Is there a gap in a four-state chain with the moves 01 ↔ 10 ↔ 32 and 03 ↔ 30?

Each site of an infinite chain has the states |0⟩, |1⟩, |2⟩, |3⟩, and H = Σhᵢ, where hᵢ acts on 2 consecutive sites as P₁ + P₂ + P₃, with orthogonal projectors on
P₁: 2|01⟩ − |10⟩ − |32⟩
P₂: 2|03⟩ − |30⟩
P₃: the span of |02⟩, |33⟩
Bound Δ, the infimum of the positive spectrum over all finite defects and domain walls between zero-energy states.

All bounds are rounded outwards (lower ones down, upper ones up). The percentage width comes from the printed bounds, as does the percentage after “at least”, which is rounded down.

The moves conserve the counts N(1) + N(2) and N(1) + N(3). Up to period 3, the repeating patterns on which no term acts are 0, 1, 2, 12, 13, 112, 113, 122 and 123.

Upper bounds. H maps a finite defect in such patterns only to other shapes and positions of it, and any positive level among these is at least Δ (z is the Bloch phase per step, tried at ±1). A search of hundreds of defects for low levels gave these examples:
- …000 222… cannot move. On it H = 1.
- …111 0 111… and …111 32 111… form a closed class, which travels in steps of 1. On it 6H = [[5−2z−2z⁻¹,1−2z⁻¹], [1−2z,1]]. At z = 1 there is 1 zero mode, and the next level is 1/3.
- …000 3 000… only hops, in steps of 1. On it 5H = 5 − 2z − 2z⁻¹. At z = 1 this is 1/5.
- …000 1 000… reaches more than 1000 shapes. Keeping 3, 10, 40, 200, 1000 of them, always adding the narrowest neighbour (widths up to 3, 10, 40, 200, 1000), and minimizing ⟨H²⟩/⟨H⟩, which ignores zero modes, gives Δ ≤ 0.1322, 0.129497, 0.129497, 0.129497, 0.129497, the last at z = 1.

On 3 sites, h₁+h₂ splits the strings on which it acts into connected classes. Those with the lowest nonzero levels are:
001 010 032 100 302 320: [[20,−10,−10,0,0,0], [−10,25,5,−10,0,−10], [−10,5,29,0,−12,0], [0,−10,0,5,0,5], [0,0,−12,0,36,0], [0,−10,0,5,0,5]]/30, characteristic polynomial x²(45x⁴ − 180x³ + 250x² − 140x + 26), eigenvalues 0 (×2), 0.378, 0.760, 1.24, 1.62
002 (and 8 more with this spectrum): 1
003 030 300: [[4,−2,0], [−2,5,−2], [0,−2,1]]/5, eigenvalues 0, 3/5, 7/5
011 101 110 132 321: [[4,−2,0,0,−2], [−2,5,−2,−2,1], [0,−2,1,1,0], [0,−2,1,1,0], [−2,1,0,0,1]]/6, eigenvalues 0 (×3), 2/3, 4/3
012 102 322: [[4,−2,−2], [−2,7,1], [−2,1,1]]/6, characteristic polynomial x(6x² − 12x + 5), eigenvalues 0, (6 − √6)/6, (6 + √6)/6
013 103 130 323: [[20,−10,0,−10], [−10,29,−12,5], [0,−12,6,0], [−10,5,0,5]]/30, characteristic polynomial x²(15x² − 30x + 13), eigenvalues 0 (×2), (15 − √30)/15, (15 + √30)/15
031 301 310 332: [[24,−12,0,0], [−12,26,−10,−10], [0,−10,5,5], [0,−10,5,35]]/30, characteristic polynomial x(x − 1)(10x² − 20x + 7), eigenvalues 0, (10 − √30)/10, 1, (10 + √30)/10
033 303 330: [[9,−2,0], [−2,5,−2], [0,−2,6]]/5, eigenvalues 3/5, 7/5, 2

A short certificate, checked exactly, is M = 0.4{h₁,h₂} + 0.6{h₂,h₃} + {h₁,h₃} + ΣᵢΣ_P aᵢ(P) Pᵢ ≥ 0, where h = ΣP:
projector | a₁, a₂, a₃ | 1 − Σa
P₁ | 0.15, 0.48, 0.32 | 0.05
P₂ | 0.24, 0.53, 0.18 | 0.05
P₃ | 0.22, 0.32, 0.41 | 0.05
The anticommutators have total weight 1 at each distance up to 2, as in H², and farther terms commute and have products ≥ 0. So the translates of M add up to at most H² − 0.05H, and Δ ≥ 0.05.

Lower bounds. Let εₘ be the least nonzero level of m consecutive terms with open ends. Terms more than 1 apart commute, so their products are ≥ 0, and ‖h‖ ≤ 1. Squaring the block and adding its translates, as Knabe did, then gives Δ ≥ (mεₘ − 1)/(m − 1), which no length below makes positive. Gosset and Mozgunov's weights j(m + 1 − j) on the terms give (35/32)(ε₅ − 1/7) at m = 5. More flexibly, a semidefinite program makes Σᵢⱼhᵢhⱼ/(m − |i − j|) − γΣhᵢ/m + Y⊗1 − 1⊗Y ≥ 0 on the block, where Y acts on the excited states of m − 1 terms, within each class of strings that they connect. Over all translates Y cancels and only distant products are missing, so H² ≥ γH and Δ ≥ γ.
m | largest matrix | εₘ ≥ | in the class of | Gosset–Mozgunov | unknowns in Y | γ | seconds
2 | 6 | 0.3778 | 001 | none | 4 | 0.0232 | 0.05
3 | 15 | 0.2839 | 0001 | none | 46 | 0.116 | 0.3
4 | 35 | 0.2192 | 00311 | 4/175 | 425 | 0.12932 | 1
5 | 84 | 0.1912 | 000311 | 0.0528 | 3620 | 0.129488 | 19

What mattered at m = 4. Each version of that inequality is limited by a worst block state (uncertified), whose products at distance 0, 1, … add up to about the best γ, in units of its energy. With Y = 0 it has 14, 30, 36, 20% of its energy on successive terms, whereas Y forces equal shares.
version | % of its energy in the leading parts of h | products by distance | γ
Y = 0 | P₁: 47, P₂: 36, P₃: 17 | 1.000, −1.043, 0.005, 0.0002 | none
no products beyond distance 1 | P₁: 58, P₂: 34, P₃: 8 | 1.0000, −0.9243 | 0.0757
full | P₁: 74, P₂: 24, P₃: 2 | 1.000, −0.895, 0.023, 0.001 | 0.12932

So 0.129488 ≤ Δ ≤ 0.129497, a width of 0.0069% of the upper bound. The level ε₅ exceeds Δ by at least 47%.